Four estimates tested against bounds for two electrons on a graph of seven sites and twelve bonds

The bonds ⟨ij⟩ are 1–2, 2–3, 2–4, 2–5, 2–6, 3–4, 3–5, 3–6, 4–5, 4–6, 5–6, 6–7. An up and a down electron hop with amplitude −t, and have energy U on the same site and V on bonded sites. On which side of the lowest eigenvalue E₀ do the usual estimates from three moments of a state φ fall?
  (a) t = 1; U = 4; V = 1; φ is built from a configuration of lowest energy
  (b) t = 2; U = −8; V = 3; φ is built from a configuration of lowest energy

Bounds are rounded outwards (lower ones down, upper ones up), while estimates and Ritz values are rounded to the nearest. Percentages come from the rounded numbers as printed.

(a) Let ψ depend on the particles' sites, in the order named. No off-diagonal element is positive, so by Perron–Frobenius some ground state is nonnegative and has every symmetry. Up to the site permutations (3 4 5), (3 4) and (1 7)(2 6), and exchanging the electrons, the amplitudes (with their weights) are ψ₁ on [1,1] (2), ψ₂ on [1,2] (4), ψ₃ on [1,3] (12), ψ₄ on [1,6] (4), ψ₅ on [1,7] (2), ψ₆ on [2,2] (2), ψ₇ on [2,3] (12), ψ₈ on [2,6] (2), ψ₉ on [3,3] (3), ψ₁₀ on [3,4] (6). The weight w counts the configurations that share an amplitude. H is symmetric for the squared norm Σ wψ², and ⟨H⟩ = Σ wψ(Hψ)/Σ wψ². On the amplitudes, H acts as
  (Hψ)₁ = 4ψ₁ − 2ψ₂
  (Hψ)₂ = −ψ₁ + ψ₂ − 3ψ₃ − ψ₄ − ψ₆
  (Hψ)₃ = −ψ₂ − 2ψ₃ − ψ₄ − ψ₇
  (Hψ)₄ = −ψ₂ − 3ψ₃ − ψ₅ − ψ₈
  (Hψ)₅ = −2ψ₄
  (Hψ)₆ = −2ψ₂ + 4ψ₆ − 6ψ₇ − 2ψ₈
  (Hψ)₇ = −ψ₃ − ψ₆ − 2ψ₇ − ψ₈ − ψ₉ − 2ψ₁₀
  (Hψ)₈ = −2ψ₄ − 2ψ₆ − 6ψ₇ + ψ₈
  (Hψ)₉ = −4ψ₇ + 4ψ₉ − 4ψ₁₀
  (Hψ)₁₀ = −4ψ₇ − 2ψ₉ − ψ₁₀

φ = (0, 0, 1, 0, 0, 0, 0, 0, 0, 0) has Hφ = (0, −3, −2, −3, 0, 0, −1, 0, 0, 0) and H²φ = (6, 6, 11, 9, 6, 12, 4, 12, 4, 4). Its means of H, H² and H³ are −24/12, 132/12, −492/12, so its energy is η = −2, with variance σ² = 7 and third central moment κ = 9. In the span of φ and Hφ, the Ritz values are η + y ± √(y² + σ²) with y = κ/(2σ²), here −19/14 ± √(81/196 + 7) ≈ −4.080, 1.366, and φ's squared overlap with the lower state is p = [1 + y/√(y² + σ²)]/2 ≈ 0.618.

For any positive ψ, the lowest level is a weighted average of the entry-by-entry ratios Hψ/ψ, as the overlap of ψ with that nonnegative ground state shows. So the least ratio is a lower bound (Barta), while ⟨H⟩ is an upper bound. ψ = (3, 13, 15, 16, 5, 34, 42, 45, 30, 39) gives Hψ = (−14, −85, −101, −108, −32, −232, −286, −307, −204, −267), with ratios of about −4.67, −6.54, −6.73, −6.75, −6.4, −6.82, −6.81, −6.82, −6.8, −6.85. The least gives E₀ ≥ −89/13 ≥ −6.8462, and ⟨H⟩ = (−84 − 4420 − 18180 − 6912 − 320 − 15776 − 144144 − 27630 − 18360 − 62478)/(18 + 676 + 2700 + 1024 + 50 + 2312 + 21168 + 4050 + 2700 + 9126) ≤ −6.8068.

Hence −6.8462 ≤ E₀ ≤ −6.8068, a gap of 0.58% of the trial energy's depth below the best unsymmetrized configuration (at 0). Numerically (uncertified) E₀ ≈ −6.8077, so the lower bound has 98% of the slack.

Set against that enclosure, the estimates from φ (with the Ritz values and p unrounded) are
  Weinstein, η − σ: −4.646, above E₀
  Temple, η − σ²/(β − η) with the upper Ritz value for β: −4.080, above E₀
  Davidson, which multiplies the lower Ritz value's gain on η by 2 − p: −4.874, above E₀
  connected moments, η − σ⁴/κ: −7.444, below E₀
Temple's formula has returned the lower Ritz value, an upper bound: it needs a β that is at most the second level. Weinstein's interval η ± σ always holds some level, but here not the lowest.

(b) Now
  (Hψ)₁ = −8ψ₁ − 4ψ₂
  (Hψ)₂ = −2ψ₁ + 3ψ₂ − 6ψ₃ − 2ψ₄ − 2ψ₆
  (Hψ)₃ = −2ψ₂ − 4ψ₃ − 2ψ₄ − 2ψ₇
  (Hψ)₄ = −2ψ₂ − 6ψ₃ − 2ψ₅ − 2ψ₈
  (Hψ)₅ = −4ψ₄
  (Hψ)₆ = −4ψ₂ − 8ψ₆ − 12ψ₇ − 4ψ₈
  (Hψ)₇ = −2ψ₃ − 2ψ₆ − 3ψ₇ − 2ψ₈ − 2ψ₉ − 4ψ₁₀
  (Hψ)₈ = −4ψ₄ − 4ψ₆ − 12ψ₇ + 3ψ₈
  (Hψ)₉ = −8ψ₇ − 8ψ₉ − 8ψ₁₀
  (Hψ)₁₀ = −8ψ₇ − 4ψ₉ − ψ₁₀

φ = (1, 0, 0, 0, 0, 0, 0, 0, 0, 0) has Hφ = (−8, −2, 0, 0, 0, 0, 0, 0, 0, 0) and H²φ = (72, 10, 4, 4, 0, 8, 0, 0, 0, 0). Its means of H, H² and H³ are −16/2, 144/2, −1232/2, so η = −8, with σ² = 8 and κ = 88. The Ritz values are −5/2 ± √(121/4 + 8) ≈ −8.685, 3.685, and p ≈ 0.945.

ψ = (5, 9, 7, 8, 2, 55, 28, 30, 49, 27) gives Hψ = (−76, −151, −118, −124, −32, −932, −474, −498, −832, −447), with ratios of about −15.2, −16.78, −16.86, −15.5, −16, −16.95, −16.93, −16.6, −16.98, −16.56. The least gives E₀ ≥ −832/49 ≥ −16.9796, and ⟨H⟩ = (−760 − 5436 − 9912 − 3968 − 128 − 102520 − 159264 − 29880 − 122304 − 72414)/(50 + 324 + 588 + 256 + 8 + 6050 + 9408 + 1800 + 7203 + 4374) ≤ −16.8519.

Hence −16.9796 ≤ E₀ ≤ −16.8519, a gap of 1.4% of the trial energy's depth below the best unsymmetrized configuration (at −8). Numerically E₀ ≈ −16.8550, so the lower bound has 98% of the slack.

Set against that enclosure, the estimates from φ (with the Ritz values and p unrounded) are
  Weinstein: −10.828, above E₀
  Temple: −8.685, above E₀
  Davidson: −8.723, above E₀
  connected moments: −8.727, above E₀